Spin conditions in density-matrix bounds: the phosphonium ion (PH₄⁺) with P–H at 1.7 Å, (8e, 8o)

The model geometry is Td, with these bond lengths in Å: each P–H 1.40. From there P–H1, P–H2, P–H3 and P–H4 are set to 1.7 Å, the pieces moving rigidly. H is the Coulomb Hamiltonian of 8 electrons in the 8 natural orbitals of a CASSCF/cc-pVDZ solution, averaged equally over ³B₁ and ¹A₁, with 5 inner orbitals (3 a₁, 1 b₁, 1 b₂) kept full. This finite model is defined by its integrals in double precision, and its lower bounds say nothing about the continuum.

Orbitals (C2v labels; main atomic weights):
1 (a₁): σ(P–H); P 3s 66%, H3/H4 1s 21%
2 (b₂): σ(P–H3, P–H4); P 3p 51%, H3/H4 1s 47%
3 (a₁): σ(P–H); P 3p 49%, H1/H2 1s 29%
4 (b₁): σ(P–H1, P–H2); H1/H2 1s 49%, P 3p 49%
5 (a₁): σ*(P–H1, P–H2); H1/H2 1s 62%, P 3s 18%
6 (b₁): σ*(P–H1, P–H2); H1/H2 1s 50%, P 3p 49%
7 (a₁): σ*(P–H3, P–H4); H3/H4 1s 53%, P 3p 36%
8 (b₂): σ*(P–H3, P–H4); H3/H4 1s 52%, P 3p 46%

The determinant Φ with occupations |22211000⟩ and unpaired spins up lies at −342.4086 hartree. E is H's lowest triplet eigenvalue, in millihartree (mEh) from there, and −E will be called the correlation energy. How much does each way of imposing the spin tighten the lower bound, and can the bounds order the triplet and the singlet of this H?

Energy bounds are rounded outwards (lower ones down, upper ones up), unless marked ≈. The gaps and percentages that follow come from the printed numbers.

⟨H⟩ is linear in the one- and two-electron density matrices (the moments), so its minimum under conditions that every state obeys is a lower bound, here certified in interval arithmetic. The minimizing moments are called the optimum. With annihilators a, occupations n = a†a and their total N, ⟨B†B⟩ ≥ 0 for any linear combination B of monomials aa (D), a†a† (Q) or a†a (G). For aaa (T1) or a†aa (T2), the three-electron terms cancel in ⟨B†B + BB†⟩ ≥ 0. T2′ is ⟨B†B + CC†⟩ ≥ 0, where C is of type a†aa and B adds single annihilators to it.

Full CI (592 ³B₁ functions) gives a state Ψ with the leading weights |22211000⟩ 0.788, |22120100⟩ 0.131, |22102100⟩ 0.010, |21111011⟩ 0.0095, |20211002⟩ 0.0071, |11211011⟩ 0.0045 and occupations 1.972, 1.942, 1.813, 1.132, 0.866, 0.172, 0.054, 0.050. Another triplet lies only about 8.6 mEh higher, so an optimum may resemble a mixture of states more than Ψ. Ψ proves E ≤ −108.731 and is numerically exact, so a lower bound's gap to that is its own slack. The lowest singlet (¹A₁, led by |22220000⟩ 0.904, |22111100⟩ 0.017) is at most −351.981, the lowest quintet (⁵A₁, led by |22111100⟩ 0.913, |21210101⟩ 0.0092) is at most 154.8 and the lowest septet (⁷B₂, led by |21111110⟩ 0.887, |12111101⟩ 0.039) is at most 434.3.

With only ⟨X(N − 8)⟩ = 0, for X = 1 or a†a, every spin is admitted, so the singlet caps the bound at −351.981. ⟨X(S_z − 1)⟩ = 0 admits every S ≥ 1. ⟨S²⟩ = 2 on spin-averaged moments admits mixtures, such as 5/6 singlet and 1/6 septet (5/6×0 + 1/6×12 = 2). Those trial states give 5/6×(−351.981) + 1/6×434.3 ≈ −220.9, which is below E and caps that bound. One can also fix ⟨S²⟩ together with any S_z of the triplet. In the top component, S_z = 1, which is Ψ's and has 5 ↑ and 3 ↓ electrons, ⟨S₋S₊⟩ = 2 − 1×2 = 0, so ⟨XS₊⟩ = 0 as well.

Lower bounds on E, with gaps over the correlation energy:
imposed | moments | DQG | DQG+T1 | DQG+T1+T2′ | seconds | ⟨S²⟩ at DQG
no spin | 352 | −374 (244%) | −358 (229%) | −353 (225%) | 0.09/0.2/1.3 | 0.01
S², averaged | 352 | −285.2 (162%) | −242.3 (123%) | −238.5 (119%) | 0.08/0.2/1.2 | 2.00
S_z = 1 alone | 876 | −132.4 (22%) | −117.48 (8.0%) | −109.692 (0.88%) | 0.4/0.8/6.7 | 2.02
S², S_z = 0 | 876 | −285.2 (162%) | −242.2 (123%) | −238.4 (119%) | 0.4/0.7/5.3 | 2.00
S², S_z = 1, S₊ | 876 | −131.7 (21%) | −117.24 (7.8%) | −109.644 (0.84%) | 0.4/0.8/6.7 | 2.00

The top component closes 87% of the averaged DQG gap. In a true triplet, the projection theorem gives that component's n↑, n↓ = n/2 ± 1/2 ⟨s·S⟩ for an orbital with occupation n and spin s. At the DQG optima (uncertified):
orbital | n↑, n↓ in Ψ | top component | averaged n | averaged ⟨s·S⟩ | implied n↑, n↓
1 | 0.990, 0.982 | 0.982, 0.962 | 1.878 | 0.201 | 1.040, 0.839
2 | 0.974, 0.968 | 0.966, 0.915 | 1.837 | 0.265 | 1.051, 0.786
3 | 0.983, 0.830 | 0.978, 0.671 | 1.838 | 0.265 | 1.052, 0.787
4 | 0.986, 0.146 | 0.980, 0.356 | 1.836 | 0.268 | 1.052, 0.784
5 | 0.848, 0.018 | 0.760, 0.022 | 0.165 | 0.251 | 0.208, −0.043
6 | 0.164, 0.007 | 0.219, 0.019 | 0.154 | 0.263 | 0.209, −0.055
7 | 0.028, 0.025 | 0.065, 0.028 | 0.148 | 0.243 | 0.196, −0.048
8 | 0.027, 0.023 | 0.050, 0.028 | 0.144 | 0.245 | 0.195, −0.051
No triplet has n₁↑ = 1.040, n₂↑ = 1.051, n₃↑ = 1.052, n₄↑ = 1.052, n₅↓ = −0.043, n₆↓ = −0.055, n₇↓ = −0.048 or n₈↓ = −0.051.

With S_z = 1 alone, the DQG optimum breaks ⟨XS₊⟩ = 0 for X = a†₄↓a₄↑.
term of XS₊ | Ψ | that optimum
a†₁↑a†₄↓a₄↑a₁↓ | 0.000 | 0.000
a†₂↑a†₄↓a₄↑a₂↓ | 0.000 | −0.001
a†₃↑a†₄↓a₄↑a₃↓ | 0.000 | −0.001
n₄↓ − n₄↑n₄↓ | 0.001 | 0.007
a†₄↓a†₅↑a₅↓a₄↑ | 0.000 | 0.001
a†₄↓a†₆↑a₆↓a₄↑ | 0.000 | 0.000
a†₄↓a†₇↑a₇↓a₄↑ | 0.000 | −0.001
a†₄↓a†₈↑a₈↓a₄↑ | 0.000 | 0.001
sum | 0.001 (0 before rounding) | 0.006

Even in the top component, the DQG optimum violates T1, for example on orbitals 4 [σ(P–H1, P–H2)] and 5, 6 [σ*(P–H1, P–H2)]. For B = a₆↑a₅↑a₄↓ (braces are anticommutators), {B†, B} = n₄↓n₅↑n₆↑ + (1−n₄↓)(1−n₅↑)(1−n₆↑) = 1 − n₄↓ − n₅↑ − n₆↑ + n₄↓n₅↑ + n₄↓n₆↑ + n₅↑n₆↑ has the mean 0.011 in Ψ, but −0.009 in that optimum. Alone, this inequality gains next to nothing.

There too, the DQG optimum violates T2, for example on orbitals 2 [σ(P–H3, P–H4)], 3 [σ(P–H)], 4 [σ(P–H1, P–H2)] and 7, 8 [σ*(P–H3, P–H4)]. Take B₁ = a†₄↓a₈↑a₃↑ and B₂ = a†₄↓a₇↑a₂↑.
rounded mean of | Ψ | DQG
{B₁†, B₁} = n₃↑(1−n₄↓)n₈↑ + (1−n₃↑)n₄↓(1−n₈↑) = n₄↓ − n₃↑n₄↓ + n₃↑n₈↑ − n₄↓n₈↑ | 0.0224 | 0.0170
{B₂†, B₂} = n₂↑(1−n₄↓)n₇↑ + (1−n₂↑)n₄↓(1−n₇↑) | 0.0169 | −0.0003
{B₁†, B₂} = [(1−n₄↓) + n₄↓]a†₃↑a†₈↑a₇↑a₂↑ = a†₃↑a†₈↑a₇↑a₂↑ | 0.0096 | 0.0078
The last column's −0.0003 for B₂ is already impossible, and the cross term makes it worse. For B = B₁ − 2B₂, ⟨B†B + BB†⟩ = 0.0170 − 4×0.0003 − 4×0.0078 = −0.0154, against 0.0516 in Ψ. Alone, this 2×2 block gains next to nothing.

With averaged moments, the DQG optimum violates T1, for example on orbitals 4 [σ(P–H1, P–H2)] and 5, 6 [σ*(P–H1, P–H2)]. Take B₁ = a₅↓a₅↑a₄↑ and B₂ = a₆↓a₆↑a₄↑.
rounded mean of | averaged Ψ | DQG
{B₁†, B₁} = n₄↑n₅↑n₅↓ + (1−n₄↑)(1−n₅↑)(1−n₅↓) = 1 − n₄↑ − n₅↑ − n₅↓ + n₄↑n₅↑ + n₄↑n₅↓ + n₅↑n₅↓ | 0.008 | 0.003
{B₂†, B₂} = n₄↑n₆↑n₆↓ + (1−n₄↑)(1−n₆↑)(1−n₆↓) | 0.420 | 0.001
{B₁†, B₂} = [n₄↑ + (1−n₄↑)]a†₅↑a†₅↓a₆↓a₆↑ = a†₅↑a†₅↓a₆↓a₆↑ | 0.001 | 0.018
In the last column the cross term's size exceeds the Cauchy–Schwarz limit √(0.003×0.001) = 0.002. For B = B₁ − B₂, ⟨B†B + BB†⟩ = 0.003 + 0.001 − 2×0.018 = −0.032, against 0.426 in the averaged Ψ.

The singlet is bounded with averaged moments and ⟨S²⟩ = 0. With the top component's bounds and the two trial energies, that encloses its height above the triplet.
conditions | singlet ≥ | at least | at most
DQG | −373.3 | −373.3 − (−108.731) = −264.569 | −351.981 − (−131.7) = −220.281
DQG+T1 | −356.85 | −356.85 − (−108.731) = −248.119 | −351.981 − (−117.24) = −234.741
DQG+T1+T2′ | −352.350 | −352.350 − (−108.731) = −243.619 | −351.981 − (−109.644) = −242.337
DQG proves that the singlet is the lower of the two in these orbitals, and the last rung pins the splitting to a width of 1.282, or 0.53% of the trial energies' difference.